Enclosing the natural occupation numbers of 4-borylpyridine

4-Borylpyridine, C₅H₆BN, is the planar ring N–CH–CH–C(BH₂)–CH–CH, numbered 1 to 6 in that order, with B7 on C4. The ring atoms lie on a circle in the yz plane, with z pointing from its centre to N1 and numbers increasing from +z towards +y, and outside bonds are radial (120° angles within substituents). Its bonds, and their symmetric copies, are N1–C2 = 1.33, C2–C3 = 1.40, C3–C4 = 1.41, C4–B7 = 1.55, C–H = 1.09 and B–H = 1.19 Å. Ĥ is the Coulomb Hamiltonian of 6 π electrons (42 more are frozen) in 7 orbitals: π₁² π₂² π₃² of Hartree–Fock (RHF) in cc-pVDZ, and the 4 virtual π combinations closest to the STO-3G space. Its rounded integrals define a finite-basis problem, not the continuum one. Energies are in mEh, with totals counted from E(RHF) = −271.967 Eh. The Fock levels are π₁ −541 (28% on N1), π₂ −385 (37% on C4), π₃ −348, π₄ 133 (47% on B7), π₅ 224, π₆ 291 (41% on B7) and π₇ 461 (24% on C4). Percentages are uncertified weights of orbitals on atoms and, below, of vectors in excitations i → a of the RHF determinant (only the largest are listed).

ψ is the lowest of 260 ¹A₁ states (in C₂v), and n₁ ≥ … ≥ n₇ are the eigenvalues of its spin-summed one-electron density matrix. Given sharp floors L under its energy and β under the next level, bound them from the energies E and occupations of trial states φ: configuration interaction truncated by excitation rank. Bounds are rounded outwards. Widths are taken from the printed bounds; other table entries, intermediate steps and diagnostics use unrounded values.

As an exception, sums of occupations come from their rounded bounds. The margin (±) from Weyl's inequality is rounded up.

The second ¹A₁ level (85% π₂ → π₄), rounded down, is β = 265. A verified Cholesky factorization of Ĥ − β plus a rank-one term proves that only ψ lies below it (this step needs the whole matrix, and is not timed below). A converged Temple bound gives L ≈ −70.262. By Eckart, the angle between φ and ψ has sin²θ ≤ (E − L)/(β − L). Half of any orbital's occupation is a probability, sin²α, and no measurement separates two states by more than their angle, so α moves by at most θ. By min–max this holds for each n_k.

CISD lies 4.3116 above L, so θ ≤ arcsin √(4.3116/335.262) ≈ 0.1137. Its n₄ = 0.0711 has α = 0.1896, so ψ's lies between 2 sin²(0.1896 − θ) and 2 sin²(0.1896 + θ), in [0.011, 0.179]. Its n₃ = 1.9325 has α = 1.3860, so ψ's lies between 2 sin²(1.3860 − θ) and 2 sin²(1.3860 + θ), in [1.827, 1.990]. Weyl's inequality with the trace distance gives only n₄ = 0.0711 ± 0.227, which does not even prove it positive. The last column divides by the uncertified true n₄ = 0.0849.
φ | dimension | ms to find φ | E − L | θ ≤ | true θ (uncertified) | n₃ of φ | of ψ | n₄ of φ | of ψ | width/n₄
RHF | 1 | <0.1 | 70.3 | 0.476 | 0.32 | 2 | [1.580, 2] | 0 | [0, 0.420] | 4.9
CISD | 51 | 0.2 | 4.31 | 0.114 | 0.061 | 1.9325 | [1.827, 1.990] | 0.0711 | [0.011, 0.179] | 2.0
CISDT | 134 | 0.5 | 3.35 | 0.101 | 0.051 | 1.9293 | [1.837, 1.985] | 0.0742 | [0.017, 0.168] | 1.8
CISDTQ | 222 | 1 | 0.0364 | 0.0105 | 0.0039 | 1.9190 | [1.910, 1.928] | 0.0847 | [0.076, 0.094] | 0.21
CISDTQ5 | 253 | 2 | 0.0335 | 0.0100 | 0.0037 | 1.9190 | [1.910, 1.927] | 0.0847 | [0.076, 0.093] | 0.20

With CISDTQ5's θ ≤ 0.0100:
occupation | φ's natural orbital | in φ | α | in ψ
n₁ | 95% π₁ | 1.9641 | 1.4365 | [1.958, 1.970]
n₂ | 100% π₃ | 1.9196 | 1.3690 | [1.911, 1.928]
n₃ | 95% π₂ | 1.9190 | 1.3682 | [1.910, 1.927]
n₄ | 66% π₄ | 0.0847 | 0.2073 | [0.076, 0.093]
n₅ | 100% π₅ | 0.0782 | 0.1991 | [0.070, 0.087]
n₆ | 85% π₇ | 0.0331 | 0.1290 | [0.028, 0.039]
n₇ | 56% π₆ | 0.0012 | 0.0244 | [0.0004, 0.0024]

The weak occupations, from n₄ on, add up to [0.174, 0.222], while 6 less the others gives [0.175, 0.221]. Between 0.02 and 1.98, a common rule for choosing active orbitals, lie n₁ to n₆, and provably no others. Lowering L by 0.1 would widen n₄ to [0.069, 0.102], by 1 to [0.045, 0.135] and by 10 to [0.002, 0.274].